The Hartree–Fock weight in cyclopentanone, from energy moments

Cyclopentanone, C₅H₈O, has the SMILES O=C1CCCC1, whose order numbers its heavy atoms. The conformer taken has these (x, y, z) in Å and their images under (x, y) → (−x, −y): O1 (0, 0, 2.57), C2 (0, 0, 1.36), C3 (0.11, 1.24, 0.46), C4 (−0.24, 0.74, −0.95), H on C3 (−0.52, 2.05, 0.84), H on C3 (1.15, 1.59, 0.51), H on C4 (0.22, 1.33, −1.74), H on C4 (−1.33, 0.77, −1.10). Ĥ is the Coulomb Hamiltonian of 8 electrons (38 more are frozen) in 8 orbitals: 12a² 13a² 9b² 10b² of Hartree–Fock (RHF) in cc-pVDZ, and the span of their 4 most occupied MP2 natural virtuals. Its rounded integrals define a finite-basis problem, not the continuum one. Energies are in mEh, with totals counted from E(RHF) = −268.884 Eh. The Fock levels are 12a −489, 13a −479 (45% on H), 9b −472 (48% on O1), 10b −390 (52% on O1), 11b 371 (60% on C2), 14a 534, 12b 579 and 13b 879. Percentages are uncertified weights of orbitals on atoms (all H together) and, below, of vectors in excitations i → a of the RHF determinant (only the largest are listed).

ψ is the lowest of 900 ¹A states (in C₂), with energy E₀. Bound w = |⟨Φ|ψ⟩|², for the RHF determinant Φ, from its Lanczos coefficients a_k (diagonal) and b_k, which encode its energy moments, and a sharp floor under the second level. Bounds are rounded outwards. Widths are taken from the printed bounds; other table entries, intermediate steps and diagnostics use unrounded values.

As exceptions, (V/D)², the share of the variance and the share of the slack come from the printed numbers.

The second ¹A level (99% 10b → 11b), rounded down, is β = 339. A verified Cholesky factorization of Ĥ − β plus a rank-one term proves that only ψ lies below it (this step needs the whole matrix, and is not timed below). So w is Φ's whole weight below 339. These are the heaviest excitations in ψ, each with the norm V and mean energy D of its part of ĤΦ, and the first-order weight (V/D)² (all uncertified):
excitation | coupling V | energy D | (V/D)² | weight in ψ
9b² → 11b² | 120 | 1110 | 0.012 | 0.0091
9b 10b → 11b 13b | 143 | 1673 | 0.0073 | 0.0054
12a² → 12b² | 64 | 1519 | 0.0018 | 0.0017
10b² → 13b² | 88 | 1900 | 0.0021 | 0.0016
12a 13a → 12b² | 57 | 1544 | 0.0014 | 0.0014

Their V² make up 85% of the variance, b₁² = 242.23². With a₁ = 0, Cantelli's inequality gives w ≥ 339²/(339² + 242.23²) ≈ 0.662. Next, a₂ = 1684.25, so the Ritz values are 842.125 ∓ √(842.125² + 242.23²) = −34.15 and 1718.40. As E₀ is below the first, averaging (Ĥ − 1718.40)² in Φ gives w ≤ (242.23² + 1718.40²)/1752.55² ≈ 0.981 (Gauss). For the other side, the pivots of the Lanczos matrix minus β start from d₁ = −339, with d₂ = 1684.25 − 339 + 242.23²/339 = 1518.3. Closing the chain with a* = β + b₂²/d₂ = 339 + 425.11²/1518.3 = 458.0 makes β an eigenvalue, with the levels −42.9, 339 and 1846.2 (Gauss–Radau) and the lowest eigenvector (1, −0.1773, 0.1504). No spectrum with these moments has less weight below β (Chebyshev–Markov–Stieltjes), so w ≥ 1/(1 + 0.1773² + 0.1504²) ≈ 0.948.

Repeating this for 7 steps (3 ms to find a_k and b_k), the lowest levels also enclose E₀ (Lehmann, Ritz). The last column uses the uncertified w = 0.97699:
k | a_k | b_k | d_k | a* | E₀ ≥ | E₀ ≤ | w ≥ | w ≤ | width/(1 − w)
1 | 0 | 242 | −339 | 166 | −173.1 | 0 | 0.662 | 1 | 15
2 | 1684 | 425 | 1518 | 458 | −43.0 | −34.1 | 0.948 | 0.981 | 1.4
3 | 2271 | 930 | 1813 | 816 | −37.1 | −35.7 | 0.9718 | 0.9780 | 0.27
4 | 2393 | 833 | 1577 | 779 | −36.27 | −36.04 | 0.9759 | 0.9772 | 0.056
5 | 3308 | 1340 | 2529 | 1049 | −36.126 | −36.083 | 0.97677 | 0.97706 | 0.013
6 | 2617 | 1006 | 1568 | 985 | −36.1026 | −36.0931 | 0.976937 | 0.977009 | 0.0031
7 | 3005 | 1734 | 2020 | 1828 | −36.0985 | −36.0950 | 0.976969 | 0.976998 | 0.0013

At k = 3, 84% of the slack is in the lower bound, whose spectrum puts 0.0081 at 339. The true second level has 3.9×10⁻⁶, and the heaviest excited levels have 0.0051 at 1054 (78% 9b² → 11b²), 0.0037 at 1627 (43% 9b 10b → 11b 13b) and 0.0036 at 1907 (37% 10b² → 13b²), uncertified. Lowering β to 151 or 39 would leave w ≥ 0.958 or 0.881. Knowing E₀ = −36.10 would give Eckart's w ≥ 339/375.10 ≈ 0.903, and Gordon's w ≤ 1/(1 + (36.10/242.23)²) ≈ 0.979, and then [0.9732, 0.9773] at k = 2, [0.97633, 0.97703] at k = 3 and [0.976900, 0.977000] at k = 4.

Varying O1–C2 (moving its two sides rigidly), with new orbitals each time:
O1–C2 | b₁ | a₂ | b₂ | β | w ≥ (Cantelli) | w at k = 2 | w later | heaviest excitation
1.10 Å | 178 | 1622 | 289 | 419 | 0.847 | [0.9811, 0.9884] | [0.9867, 0.9878] at k = 3 | 0.19% 9b 10b → 11b 13b
1.21 Å | 242 | 1684 | 425 | 339 | 0.662 | [0.948, 0.981] | [0.9759, 0.9772] at k = 4 | 0.91% 9b² → 11b²
1.40 Å | 292 | 1657 | 553 | 260 | 0.441 | [0.874, 0.972] | [0.9566, 0.9587] at k = 5 | 2.5% 9b² → 11b²
1.60 Å | 462 | 2286 | 961 | 88 | 0.035 | [0.442, 0.964] | [0.9091, 0.9124] at k = 10 | 2.2% 13a 10b → 11b 14a
1.90 Å | 425 | 2358 | 988 | 229 | 0.225 | [0.720, 0.971] | [0.9056, 0.9084] at k = 8 | 2.4% 13a 10b → 14a 11b

So w falls at each step from 1.10 Å to 1.90 Å.